Density-matrix conditions for a 10-site piece of the triangular lattice in the Hubbard model

The sites, with one orbital each, lie on a triangular grid:

 1   2   3   4   5
   6   7       8   9
    10

The 15 nearest-neighbour bonds are 1–2–3–4–5, 6–7, 8–9, 1–6, 2–6, 2–7, 3–7, 4–8, 5–8, 5–9, 6–10 and 7–10. The Hamiltonian is H = −t Σ hᵢⱼ + U Σ nᵢ↑nᵢ↓, where hᵢⱼ = Σσ (c†ᵢσ cⱼσ + h.c.) hops along a bond. Here t = 1 and U = 3, so energies are in units of t.

We bound E₀, the lowest energy of this finite lattice model with six electrons and any spin, by minimizing ⟨H⟩ under conditions that every two-electron density matrix obeys. The dual solutions are verified in interval arithmetic.

Bounds are rounded outwards (lower ones down, upper ones up). Gaps, gains and their percentages come from the printed numbers.

The one-electron levels are −3.287, −2.602, −0.912, −0.618, 0.148, 1, 1.162, 1.491, 1.618 and 2, so six free electrons close a shell below a gap of 0.294. The best determinant found, with Sᶻ = 1, gives E₀ ≤ −11.139 and a Lanczos vector of spin 1 over 14,400 determinants gives E₀ ≤ −11.597, a correlation energy of 0.458.

Averaged over spin rotations and the four permutations of the sites that preserve H, the one- and two-electron density matrices have 1085 distinct entries, which fix ⟨H⟩ and are tied by ⟨Σnᵢ⟩ = 6 and ⟨c†c(Σnᵢ − 6)⟩ = 0. Condition D asks for ⟨A†A⟩ ≥ 0 for every combination A of products cc, which gives blocks of 55 singlet and 45 triplet pairs. Alone, it lets all 15 electron pairs take the ground state of two electrons with the one-body terms divided by 5. That energy is at least −1.1942 for a singlet and −1.1779 for a triplet, so E₀ ≥ 15×(−1.1942) = −17.9130. This puts 4.80 electrons in one orbital.

Q does the same for c†c†, and G for c†c less a constant, with 100 charge and 100 spin operators. T1 and T2 ask for ⟨A†A + AA†⟩ ≥ 0 with A made of ccc or of c†cc, in which three-electron terms cancel; T2 has 1000 spin-½ and 450 spin-3/2 operators. Symmetry splits the blocks further.

conditions | largest block | seconds | E₀ ≥ | gap/correlation energy
DQ | 32 | 1.2 | −12.515 | 200%
DG | 54 | 2.2 | −11.794 | 43%
DQG | 54 | 2.3 | −11.759 | 35%
DQG + T1 | 147 | 8.1 | −11.723 | 28%
DQG + T2 terms within a bond | 55 | 2.5 | −11.757 | 35%
DQG + T2 terms on any two sites | 148 | 3.8 | −11.743 | 32%
DQG + T1 + T2 | 448 | 100 | −11.632 | 7.6%

The optima found violate the missing conditions by these lowest eigenvalues, for A with a unit vector of coefficients over distinct products of spin orbitals.

optimum | Q (singlet, triplet) | G (charge, spin) | T1 (spin ½, 3/2) | T2 (spin ½, 3/2)
D | −2.0, −2.0 | −4.4, −9.6 | −2.0, −2.0 | −9.6, −9.6
DQ | imposed | −0.081, −0.16 | −0.044, −0.017 | −0.17, −0.19
DG | −0.046, ≥ 0 | imposed | −0.050, −0.0010 | −0.082, −0.010
DQG | imposed | imposed | −0.010, −0.00085 | −0.020, −0.011
DQG + T1 | imposed | imposed | imposed | −0.012, −0.0096

A most violated T2 operator at the DQG optimum has 1%, 59% and 40% of its weight on one, two and three sites. Of the 0.127 that T1 and T2 gain together, T1 alone brings 28% and T2 within bonds 2%. Taking one block out of DQG lowers its unrounded bound by 0.494 for D's singlets, 0.330 for G's spin block, 0.035 for Q's singlets, 0.034 for G's charge block and 0.011 for D's triplets, and by under 0.001 for Q's triplets. Some of the uncertified optimal moments compare with the symmetry-averaged trial state's as follows.

moment | DQ | DQG | all five | trial state
⟨n₁⟩ | 0.579 | 0.647 | 0.659 | 0.668
⟨n₂⟩ | 0.591 | 0.595 | 0.596 | 0.595
⟨n₃⟩ | 0.695 | 0.666 | 0.666 | 0.660
⟨n₄⟩ | 0.591 | 0.559 | 0.543 | 0.537
⟨n₅⟩ | 0.606 | 0.594 | 0.595 | 0.596
⟨n₁↑n₁↓⟩ | 0.003 | 0.018 | 0.025 | 0.027
⟨n₂↑n₂↓⟩ | 0.012 | 0.043 | 0.052 | 0.054
⟨n₃↑n₃↓⟩ | 0.014 | 0.027 | 0.033 | 0.036
⟨n₄↑n₄↓⟩ | 0.011 | 0.031 | 0.037 | 0.038
⟨n₅↑n₅↓⟩ | 0.017 | 0.048 | 0.051 | 0.051
⟨h₁₂⟩ | 0.787 | 0.876 | 0.888 | 0.904
⟨h₁₆⟩ | 0.828 | 0.784 | 0.778 | 0.772
⟨h₂₃⟩ | 0.755 | 0.726 | 0.727 | 0.721
⟨h₂₆⟩ | 0.808 | 0.839 | 0.851 | 0.858
⟨h₂₇⟩ | 0.797 | 0.751 | 0.751 | 0.744
⟨S₁·S₂⟩ | −0.113 | −0.092 | −0.088 | −0.087
⟨S₁·S₆⟩ | −0.130 | −0.073 | −0.065 | −0.061
⟨S₂·S₃⟩ | −0.110 | −0.062 | −0.059 | −0.054
⟨S₂·S₆⟩ | −0.136 | −0.092 | −0.090 | −0.088
natural occupation 2 | 1.968 | 1.948 | 1.949 | 1.950
natural occupation 3 | 1.177 | 1.015 | 1.007 | 0.993
natural occupation 4 | 0.696 | 0.917 | 0.957 | 0.993
natural occupation 5 | 0.032 | 0.037 | 0.025 | 0.023

As U varies, the first three rungs give these lower bounds.

U | best determinant | trial spin | E₀ ≤ | DQ | DG | DQG | last gap/correlation energy
−4 | −18.232 | 0 | −19.382 | −62.018 | −19.668 | −19.621 | 21%
1 | −12.618 | 0 | −12.704 | −12.934 | −12.727 | −12.721 | 20%
2 | −11.843 | 1 | −12.061 | −12.655 | −12.172 | −12.152 | 42%
4 | −10.462 | 1 | −11.213 | −12.425 | −11.502 | −11.452 | 32%
8 | −8.241 | 1 | −10.214 | −12.244 | −10.814 | −10.715 | 25%
16 | −6.648 | 1 | −9.350 | −12.121 | −10.297 | −10.155 | 30%